Inner projections for two electrons on a ring, with screened Coulomb repulsion

Two spin-polarized electrons on a ring have H = ½(p₁² + p₂²) + V, with V = 10/(r + r³) along the chord r, for unit radius. E is the lowest level with total angular momentum 0.

Bounds are rounded outwards (lower ones down, upper ones up). Gaps come from the printed numbers.

Write the state as f(r) times the free state with momenta −1 and 1. On f, H = 1 + K + V, and means ⟨…⟩ have the weight r²(4 − r²)^(1/2) on [0, 2]. Here Krᵏ = ¼k(k + 4) rᵏ − k(k + 1) rᵏ⁻², so Kr = −2/r + (5/4)r and Kr² = −6 + 3r². Its levels are 0, 3, 8, … ⟨Krᵏ⟩ = 0 and ⟨r⟩ = μ = (64/15)/π ≈ 1.358122 give ⟨r⁻¹⟩ = (5/8)μ, ⟨r²⟩ = 2, ⟨r³⟩ = (16/7)μ, ⟨r⁴⟩ = 5, ⟨r⁵⟩ = (128/21)μ, ⟨r⁶⟩ = 14 and ⟨r⁷⟩ = (4096/231)μ.

Schwarz's inequality gives V ≥ |g⟩⟨g|/⟨g²/V⟩ for any g. Choosing g = (K − ε)f makes this weaker repulsion solvable: it lifts as many of K's levels above ε as the quadratic form G = ⟨fg⟩ + ⟨g²/V⟩ has negative directions. Try f = 1 + 5r, with Kf = −10/r + (25/4)r and 1/V = (r + r³)/10:
⟨f²⟩ = ⟨1 + 10r + 25r²⟩ = 1 + 10μ + 50 = 51 + 10μ
⟨f Kf⟩ = ⟨−10/r − 50 + (25/4)r + (125/4)r²⟩ = −(25/4)μ − 50 + (25/4)μ + 125/2 = 25/2
⟨(r + r³)f²⟩ = ⟨r + 10r² + 26r³ + 10r⁴ + 25r⁵⟩ = μ + 20 + (416/7)μ + 50 + (3200/21)μ = 70 + (4469/21)μ
⟨(r + r³)f Kf⟩ = ⟨−10 − 50r − (15/4)r² − (75/4)r³ + (25/4)r⁴ + (125/4)r⁵⟩ = 55/4 + (2050/21)μ
⟨(r + r³)(Kf)²⟩ = ⟨100/r − 25r − (1375/16)r³ + (625/16)r⁵⟩ = (125/2)μ − 25μ − (1375/7)μ + (5000/21)μ = (475/6)μ.
So G ≈ 23.252 − 93.847ε + 35.902ε², negative from 0.277 to 2.337. Hence E − 1 ≥ 2.336.

At ε = 2.394, one level must be lifted:
f = 1 + 1.8r + 12r²
g = −3.6/r − 74.394 − 2.0592r + 7.272r²
⟨fg⟩ ≈ ⟨−3.6/r − 80.874 − 179.1684r − 889.16256r² − 11.6208r³ + 87.264r⁴⟩ ≈ −1705.342
⟨g²/V⟩ ≈ ⟨1.296/r + 53.56368 + 556.22535r + 78.966265r² + 447.15474r³ + 22.407684r⁴ − 102.4864r⁵ − 2.9949005r⁶ + 5.2881984r⁷⟩ ≈ 1705.180.
G ≈ −0.162 < 0, so E − 1 ≥ 2.394. Bazley's projection on 1, 2, 4, 8 and 16 of K's eigenfunctions gives 2.240, 2.39392, 2.394269, 2.394285 and 2.394314.

Building f from the first n of 1, r, r², …, with Rayleigh–Ritz in the same, encloses E − 1. Gaps are relative to V's shift of this level, about 2.39.
n | lower | upper | gap | time
2 | 2.34 | 2.47 | 5.4% | 10 ms
3 | 2.39417 | 2.39437 | 0.0084% | 20 ms
4 | 2.394254 | 2.394354 | 0.0042% | 10 ms
6 | 2.39432527 | 2.39432568 | 1.7×10⁻⁵% | 20 ms
8 | 2.394325626 | 2.394325644 | 7.5×10⁻⁷% | 40 ms
So 3.394325626 ≤ E ≤ 3.394325644.